15 spin-polarized electrons in a three-dimensional parabolic dot

N = 15 spin-polarized electrons have H = Σ½(pᵢ² + rᵢ²) + ΣV(rᵢⱼ) on ℝ³, in oscillator units, with V = 4/r for each of 105 pair distances r. This is Hooke's atom with ω = 1/16 in atomic units. E is the ground-state energy.

Bounds are rounded outwards (lower ones down, upper ones up), and the constants in the tangent bound in the safe direction. Gaps come from the printed numbers.

Filling shells gives 1 × 1.5 + 3 × 2.5 + 6 × 3.5 + 5 × 4.5 = 52.5 for V = 0, of which 51 is internal. Keeping fractions x of the internal kinetic energy and y of the trap leaves 51√(xy).

Tangent: convexity in r² gives 1/r ≥ 3/(2 × 4.15) − r²/(2 × 4.15³). Over 105 pairs that uses 15 × 4/4.15³ ≤ 0.83948 of the trap, so E ≥ 1.5 + 51√0.16052 + 630/4.15, at least 173.74.

Pairs: give them 0.4 of the kinetic energy and 0.9 of the trap, as 0.8p²/15 + 0.9r²/30 + 4/r each. Its levels are certified to be at least 1.5562 in odd states. So E ≥ 1.5 + 51√(0.6 × 0.1) + 105 × 1.5562 ≥ 177.39. Giving them everything, as Hall and Post do, yields 176.59.

Onsager: centre a countercharge 15 on the centre of mass, ρ = 0, filling a ball of radius 4.15. Its potential is at least 22.5(1 − ρ²/51.6675)/4.15, and its self-energy is 135/4.15. Spreading each electron in a ball of radius 4.15/∛15 costs at most 0.9∛15/4.15. As field energy is positive, ΣV + 0.83947 × ½Σρᵢ² ≥ 4 × (48.795 − 8.023) up to rounding, so E ≥ 1.5 + 51√0.16053 + 163.088, at least 185.02.

From above, average the C(10, 5) determinants of least quanta at internal frequency Ω. By relative quanta q, with 1/r in units of √(Ω/2π):
q | pairs | ⟨1/r⟩ | product
1 | 2615/48 | 4/3 | 72.639
3 | 985/24 | 1 | 41.042
5 | 455/48 | 5/6 | 7.899
The sum is 121.580, so the energy is 1.5 + 25.5(Ω + 1/Ω) + 194.014√Ω, and Ω = 0.37 gives E ≤ 197.87.

Relative to the shift 197.87 − 52.5, the gaps are 17% for the tangent, 14% for pairs and 8.8% for Onsager, so 185.02 ≤ E ≤ 197.87.

For other N:
N | free | tangent point | tangent bound | radius | Onsager | Ω | upper
7 | 19.5 | 3.4 | 48.21 | 3.35 | 48.86 | 0.48 | 53.60
14 | 48 | 4.1 | 154.80 | 4.05 | 164.15 | 0.38 | 175.96
16 | 57 | 4.25 | 193.54 | 4.2 | 206.85 | 0.36 | 220.75
30 | 130 | 5.15 | 553.08 | 5.1 | 610.67 | 0.29 | 640.43